Slowest relaxation of a stirred mixture of 4 species

N particles react by
2A ⇌ B + C, k = 1 forward, 2 back
2A ⇌ B + D, k = 3 forward, 2 back
2A ⇌ 2C, k = 1 forward, 4 back
A + C ⇌ C + D, k = 3 forward, 2 back
2B ⇌ B + D, k = 3 forward, 2 back
2B ⇌ C + D, k = 6 forward, 8 back
C + D ⇌ 2D, k = 6 forward, 2 back
at rates k·nn′/N, or k·n(n − 1)/N for like reactants. Bound the master equation's least nonzero decay rate Δ, over all compositions, as N → ∞.

All bounds are rounded outwards (lower ones down, upper ones up). The percentage width comes from the printed bounds.

Write dp/dt = −Hp/N. Detailed balance holds at A:B:C:D = 2:2:1:3, so H is similar to a sum of positive terms hᵢⱼ, one for each pair of particles. Two particles: H = [[10,0,0,−2,−2,−8,0,0], [0,3,0,0,0,0,−2,0], [0,0,18,0,−2,0,−8,0], [−2,0,0,2,0,0,0,0], [−6,0,−6,0,4,0,0,0], [−2,0,0,0,0,8,0,0], [0,−3,−12,0,0,0,16,−4], [0,0,0,0,0,0,−6,4]] on AA,AC,BB,BC,BD,CC,CD,DD; and H = 0 on any other pair. So a pair term has norm at most 27.707.

Upper bounds. The fractions obey a′ = −10a² − 3ac + 4bc + 4bd + 8c² + 2cd, b′ = 4a² − 15b² − 2bc + 16cd, c′ = 3a² + 6b² − 2bc − 8c² − 14cd + 2d², d′ = 3a² + 3ac + 9b² − 4bd − 4cd − 2d². Near an equilibrium, linear observables are eigenfunctions up to an error of order 1/√N, so each nonzero eigenvalue x of the linearized dynamics is at least Δ. Its matrix is minus the Jacobian. For example, by composition A:B:C:D,
2:2:1:3 has [[43,−16,−24,−10], [−16,62,−44,−16], [−12,−22,62,2], [−15,−24,6,24]]/8, x(32x³ − 764x² + 5563x − 12174) = 0, so Δ ≤ 4.104.

Lower bounds. H² sums products of pair terms that coincide (≥ 0), share one particle (T) or are disjoint (R ≥ 0). If T + tR ≥ κH for n particles and some fixed t, averaging over the n-subsets of N particles gives T + tR(n − 3)/(N − 3) ≥ κH(N − 2)/(n − 2). For large N the left side is at most H², so Δ ≥ κ/(n − 2).

Lower bounds on Δ as n grows. Knabe's version uses only the n-particle gap ε and the pair term's norm, and the other columns are κ/(n − 2):
n | largest matrix | gap ε of H ≥ | Knabe (ε − 27.707)/(n − 2) | t = 0 | t = 1 | t = 100 | seconds
3 | 20 | 1.277 | none | fails (≈ −5.5) | fails (≈ −5.5) | fails (≈ −5.5) | 0.02
4 | 35 | 3.08 | none | fails (≈ −2.7) | fails (≈ −1.3) | 2.45 | 0.03
5 | 56 | 5.38 | none | fails (≈ −1.3) | 0.155 | 4.047 | 0.04
7 | 120 | 11.68 | none | fails (≈ −0.19) | 1.46 | 4.083 | 0.06
10 | 286 | 25.47 | none | 0.351 | 2.67 | 4.092 | 0.3

So 4.092 ≤ Δ ≤ 4.104, a width of 0.29% of the upper bound. A worst state (uncertified) at n = 10, t = 100 has mean composition 24:23:14:39%, against 25.0:25.0:12.5:37.5% for the best equilibrium above.